A spin-3 Bose gas with collision energies 9, 9, 0, 5: bounds for all particle numbers

N bosons of spin f = 3 share one spatial mode, so each has 7 states. With n_F the number of pairs of total spin F = 0, 2, 4, 6,
H = 9 n₀ + 9 n₂ + 5 n₆.
Bound the ground-state energy E_N for every N, and the energy per pair e = lim 2E_N/N².

After allowing for any numerical error, bounds are rounded outwards (lower ones down, upper ones up).

The energy per pair is linear in the fractions x_F of pairs with each F, and any condensate bounds it from above. In one Zeeman state the x_F are squared Clebsch–Gordan coefficients, and the energies are about 5 for |3⟩, 2.727 for |2⟩, 4.844 for |1⟩ and 5.165 for |0⟩. The lowest has x = (0, 0, 5/11, 6/11) and the energy 30/11. Among all superpositions of two Zeeman states, the following have the two lowest interior minima. The state √p |3⟩ + √(1 − p) |0⟩ has 5 p² + (1193/231) (1 − p)² + (20/11) p(1 − p), which is 61769/20625 ≤ 2.995 at p = 0.51. The state √p |3⟩ + √(1 − p) |1⟩ has 5 p² + (373/77) (1 − p)² + (50/11) p(1 − p), which is 1345/374 ≤ 3.597 at p = 33/68. A search over all 7 amplitudes finds nothing below the best of these, so e ≤ 2.728, with x ≈ (0, 0, 0.455, 0.545).

For k = 1, …, 6, the rank-k multipole's square, N + 2 Σ R_k(F) n_F with the 6j symbol R_k(F) = 7{3 3 F; 3 3 k}, isn't negative. So G_k = Σ R_k(F) x_F ≥ −1/(N − 1), which tends to 0. Minimizing over the x_F under such conditions bounds e from below. Start from e ≥ 0 at x₄ = 1, and each time impose the violated one that gains most.
1. G₂ = (60 x₀ + 19 x₂ − 30 x₄ + 25 x₆)/60 is −0.5 there. Imposing G₂ ≥ 0 gives e ≥ 2.727, at x₄ = 5/11 and x₆ = 6/11. In its place, G₁ (which was −0.17) would give 0.909.
All 6 now hold. As Σ x_F = 1,
9 x₀ + 9 x₂ + 5 x₆ = 30/11 + (60/11) G₂ + (9/11) x₀ + (50/11) x₂,
so for every N, (30/11) N(N − 1) − (60/11) N ≤ 2E_N ≤ (30/11) N(N − 1).

The two sides meet: e = 30/11, against a mean of 17/4 over all pair states. So the condensate |2⟩ is a global minimum, and any other also has G₂ = x₀ = x₂ = 0. Unrounded, the best condensate has G₁ ≈ 0.33, G₂ = 0, G₃ ≈ 0.17, G₄ ≈ 0.25, G₅ ≈ 0.12, G₆ ≈ 0.021.

At finite N, the bounds on E_N are:
N | ≥ (same certificate) | ≥ (linear program at this N) | ≤ (diagonalization) | ≤ (condensate)
8 | 54.5 | 54.5 | 65.5 | 76.4
9 | 73.6 | 73.6 | 86.0 | 98.2
12 | 147.2 | 147.2 | 163.7 | 180.0
16 | 283.6 | 283.6 | 305.5 | 327.3
24 | 687.2 | 687.2 | 720.1 | 752.8